The total spin of the ground state of a Heisenberg magnet on a graph of five sites and seven bonds

Site i has spin sᵢ and spin vector Sᵢ (ħ = 1). How large can the total spin of a ground state be, and how much does a larger spin cost?
  (a) H = 2S₁·S₂ + 2S₁·S₃ + 2S₁·S₄ + 2S₂·S₃ + 2S₂·S₄ + 2S₃·S₄ − S₄·S₅, with all spins 3/2
  (b) H = 3S₁·S₂ + 3S₁·S₃ + 3S₁·S₄ + 3S₂·S₃ + 3S₂·S₄ + 3S₃·S₄ + 2S₄·S₅, with spin 3/2 on sites 1, 2 and 3; 2 on site 4; 1 on site 5
  (c) H = S₁·S₂ + S₁·S₃ + 2S₁·S₄ + S₂·S₃ + 2S₂·S₄ + 2S₃·S₄ + 2S₄·S₅, with all spins 1

(a) First take the state with
  S₄ + S₅ (spin 3) and S₃ coupled to spin 3/2 up, with scalar product −6 and ⟨S₃ᶻ⟩ = −9/10, ⟨S₄ᶻ⟩ = ⟨S₅ᶻ⟩ = 6/5
  the singlet S₁·S₂ = −15/4
In a group of sites at its largest spin p, Sᵢ acts as sᵢ/p times the group's spin, and an inner bond gives sᵢsⱼ. The moments follow from a rule: if spins p and q are coupled to total spin S with Sᶻ = S, the first has the mean z component [S(S+1) + p(p+1) − q(q+1)]/(2S + 2). A bond between separate factors of the state gives ⟨Sᵢᶻ⟩⟨Sⱼᶻ⟩. This gives ⟨H⟩ = 2·(−15/4) + 2·(−3) − 9/4 = −63/4 = −15.75.

Over all pairs of a group with total spin S, Σ Sᵢ·Sⱼ = [S(S+1) − Σ sᵢ(sᵢ+1)]/2. When a block's field μ equals one of its allowed values of S, S(S+1)/2 − μS is least there. A multiplet of spin 5/2 or more has a member with Σᵢ Sᵢᶻ ≥ 5/2. On it, write H as the sum of the left sides in
  −S₄·S₅ ≥ −9/4
  2(−S₅ᶻ) ≥ −3
  2[S₁·S₂ + S₁·S₃ + S₁·S₄ + S₂·S₃ + S₂·S₄ + S₃·S₄ − (S₁ + S₂ + S₃ + S₄)ᶻ] ≥ 2[(2 − 4·(15/4))/2 − 1] = −15
  2Σᵢ Sᵢᶻ ≥ 5
The shared terms add up: −2 + 2 = 0 for S₅ᶻ, S₁ᶻ, S₂ᶻ, S₃ᶻ, S₄ᶻ. So its energy is at least −61/4 = −15.25.

Every ground state therefore has spin at most 3/2, and reaching spin 5/2 costs at least −61/4 + 63/4 = 1/2 = 0.5. Numerically (uncertified) the two energies are −16.321 and −15.029, so that is 39% of the true cost.

(b) First take the state with
  S₁ + S₅ (spin 5/2) and S₄ coupled to spin 1/2 up, with scalar product −7 and ⟨S₁ᶻ⟩ = 7/10, ⟨S₄ᶻ⟩ = −2/3, ⟨S₅ᶻ⟩ = 7/15
  the singlet S₂·S₃ = −15/4
This gives ⟨H⟩ = 3·(−21/5) + 3·(−15/4) + 2·(−14/5) = −29.45.

If the spins of two groups of sites add up to p ≥ q, the scalar product of their spin vectors is at least −q(p + 1). A multiplet of spin 5/2 or more has a member with Σᵢ Sᵢᶻ ≥ 5/2. On it, write H as the sum of the left sides in
  (9/2)(−S₅ᶻ) ≥ −9/2
  2S₄·S₅ ≥ −2·1·3 = −6
  3[S₁·S₂ + S₁·S₃ + S₁·S₄ + S₂·S₃ + S₂·S₄ + S₃·S₄ − (3/2)(S₁ + S₂ + S₃ + S₄)ᶻ] ≥ 3[(15/4 − 3·(15/4) − 6)/2 − 9/4] = −27
  (9/2)Σᵢ Sᵢᶻ ≥ 45/4
Here −9/2 + 9/2 = 0 for S₅ᶻ; −3·(3/2) + 9/2 = 0 for S₁ᶻ, S₂ᶻ, S₃ᶻ, S₄ᶻ. So its energy is at least −105/4 = −26.25.

Every ground state therefore has spin at most 3/2, and reaching spin 5/2 costs at least −105/4 + 589/20 = 16/5 = 3.2. Numerically the two energies are −29.510 and −23.900, so that is 57% of the true cost.

(c) First take the state with
  S₄ and S₂ + S₅ (spin 2) coupled to spin 1 up, with scalar product −3 and ⟨S₂ᶻ⟩ = ⟨S₅ᶻ⟩ = 3/4, ⟨S₄ᶻ⟩ = −1/2
  the singlet S₁·S₃ = −2
This gives ⟨H⟩ = −2 + 2·(−3/2) + 2·(−3/2) = −8.

Two groups of sites whose spins add up to p and q have, at total spin S, a scalar product of at least [S(S+1) − p(p+1) − q(q+1)]/2. A multiplet of spin 3 or more has a member with Σᵢ Sᵢᶻ ≥ 3. On it, write H as the sum of the left sides in
  −S₅ᶻ ≥ −1
  (1/2)[S₄·(S₁ + S₂ + S₅) − 3(S₁ + S₂ + S₄ + S₅)ᶻ] ≥ (1/2)[(12 − 2 − 12)/2 − 9] = −5
  (1/2)[S₄·(S₁ + S₃ + S₅) − 3(S₁ + S₃ + S₄ + S₅)ᶻ] ≥ −5
  (1/2)[S₄·(S₂ + S₃ + S₅) − 3(S₂ + S₃ + S₄ + S₅)ᶻ] ≥ −5
  (1/2)S₄·(S₁ + S₂ + S₃ + S₅) ≥ −(1/2)·1·5 = −5/2
  (1/2)[S₁·S₂ + S₁·S₃ + S₂·S₃ − 3(S₁ + S₂ + S₃)ᶻ] ≥ (1/2)[(12 − 3·2)/2 − 9] = −3
  (1/2)[S₁·S₂ + S₁·S₃ + S₁·S₄ + S₂·S₃ + S₂·S₄ + S₃·S₄ − 2(S₁ + S₂ + S₃ + S₄)ᶻ] ≥ (1/2)[(6 − 4·2)/2 − 4] = −5/2
  (11/2)Σᵢ Sᵢᶻ ≥ 33/2
Here −1 − (1/2)·3 − (1/2)·3 − (1/2)·3 + 11/2 = 0 for S₅ᶻ; 1/2 + 1/2 + 1/2 + 1/2 = 2 for S₁·S₄, S₂·S₄, S₄·S₅, S₃·S₄; −(1/2)·3 − (1/2)·3 − (1/2)·3 − (1/2)·2 + 11/2 = 0 for S₄ᶻ, S₁ᶻ, S₂ᶻ, S₃ᶻ; 1/2 + 1/2 = 1 for S₁·S₂, S₁·S₃, S₂·S₃. So its energy is at least −15/2 = −7.5.

Every ground state therefore has spin at most 2, and reaching spin 3 costs at least −15/2 + 8 = 1/2 = 0.5. Numerically the two energies are −8.000 and −7.000, so that is 50% of the true cost.